Gap between bands 1 and 2 in the continuum model of graphene twisted by 1°, with a sublattice mass

Write wave vectors in the basis of two unit moiré reciprocal vectors, the second 60° anticlockwise of the first, so that G has integer entries and K = (1/3, 1/3). In one valley and in meV, layer 1 has 300 σ·p + 30 σz with p = k + G + K, and layer 2 has 300 σ·p with p = k + G − K. Tunnelling from 2 to 1 is T = Σ (80 + 100 σ·n) exp(iq·r), over q = (−1/3, −1/3), (2/3, −1/3), (−1/3, 2/3), where n is q's direction turned anticlockwise by 90°. Number the bands in order as …, −1, 1, …, continuing from the bare cones. Bound Δ = min E₂(k) − max E₁(k).

Bounds, including those on ‖W‖ and |k| below, are rounded outwards (lower ones down, upper ones up). Percentages and bounds on Δ come from the printed numbers.

T is 80 times one sum of three phases on its diagonal, and 100 times two others off it, and the three sums' squared sizes add up to 9. So W, which is all of H but the kinetic term, has ‖W‖ ≤ 3√(80² + 100²) + 30 ≤ 415.

H has no lowest level, so a truncated matrix A gives no bound by itself. In the window |E| < 110, and for |k| ≤ 0.578, an omitted wave keeps a margin d = 300(|G ± K| − 0.578) − 415 − 110. If every d is positive, the omitted block of H − E has an inverse between ±1/d, even while W is being switched on. So by the Schur complement, with N states kept, bands 1 and 2 lie between levels N/2 + 1 and N/2 + 2 of A − R and the same levels of A + R, where R = Σ W|p⟩⟨p|W/d over the omitted states. A bound counts only if it falls inside the window. Where a coarse search puts the edges:

states | least d | E₁ at Γ, in A | certified | E₂ at Γ, in A | certified
24 | 300(√(7/3) − 0.578) − 525 ≈ −240 | 11.89 | no bound | 28.11 | no bound
48 | 300(√(13/3) − 0.578) − 525 ≈ −74 | 11.13 | no bound | 26.59 | no bound
108 | 300(√(25/3) − 0.578) − 525 ≈ 168 | 11.06 | [10.99, 11.13] | 26.51 | [26.44, 26.57]
168 | 300(√(37/3) − 0.578) − 525 ≈ 355 | 11.058 | [11.057, 11.059] | 26.505 | [26.503, 26.506]

In A, E₁ is too high with 24 or 48 states, and E₂ is too high with 24 or 48 states. Threefold rotations leave 1/3 of the zone, a polygon with corners Γ = (0, 0), M′ = (1/2, −1/2), M = (0, 1/2), K′ = (2/3, −1/3) and K = (1/3, 1/3).

k | bare cones | E₁ | E₂
Γ | 173, 173 | [11.0, 11.1] | [26.5, 26.6]
M′ | 87, 87 | [4.2, 4.3] | [89.2, 89.3]
K | 0, 173 | [3.4, 3.5] | [86.0, 86.2]
K′ | 0, 173 | [5.3, 5.4] | [84.8, 85.0]

A is affine in k. On a triangle, the top Ritz value of A + R in the centre's states up to band 1 is convex, and so greatest at a corner. Six triangles give E₁ ≤ 27.3, as the worst cell keeps the better bound that the same test gave on a larger cell, from which it was cut:

corners | top Ritz value there | bound kept from a larger cell
Γ, M, (1/6, 1/6) | 24.1, 14.1, 7.1 | –
Γ, (1/3, −1/6), K | 23.9, 17.1, 22.5 | –
Γ, M′, (1/3, −1/6) | 24.1, 13.3, 8.3 | –
(1/6, 1/6), M, K | 8.6, 10.3, 8.3 | –
(1/3, −1/6), M′, K′ | 9.3, 10.2, 10.7 | –
(1/3, −1/6), K′, K | 12.3, 18.1, 27.4 | 27.3 on Γ, K′, K

For E₂, add to A − R a large multiple of the projector on the centre's states up to band 1. By its rank, the least eigenvalue is still at most the level that bounds E₂. That is concave, and so least at a corner. Six triangles give E₂ ≥ 3.9:

corners | least eigenvalue there
Γ, M, (1/6, 1/6) | 5.1, 81.7, 59.0
Γ, (1/3, −1/6), K | 3.9, 44.1, 67.7
Γ, M′, (1/3, −1/6) | 5.1, 81.9, 58.2
(1/6, 1/6), M, K | 60.3, 82.4, 80.3
(1/3, −1/6), M′, K′ | 59.6, 82.3, 78.9
(1/3, −1/6), K′, K | 55.0, 69.4, 58.9

Conversely, E₁ ≥ 11.0570 at Γ and E₂ ≤ 26.5054 there too, so Δ ≤ 15.4484. The slack is the distance to that, as a share of its size. Now bisect the worst cell repeatedly, each half keeping its parent's bound if that is better.

triangles | max E₁ ≤ | min E₂ ≥ | Δ ≥ | slack | time
6 + 6 | 27.3 | 3.9 | −23.4 | 251% | 0.7 s
24 + 24 | 14.4 | 24.5 | 10.1 | 35% | 3.3 s
100 + 100 | 11.0586 | 26.4983 | 15.4397 | 0.056% | 13 s

So 15.4397 ≤ Δ ≤ 15.4484 meV. Discarding the cells whose bounds rule them out puts the maximum within 0.0091 of Γ and the minimum within 0.012 of Γ, up to symmetry.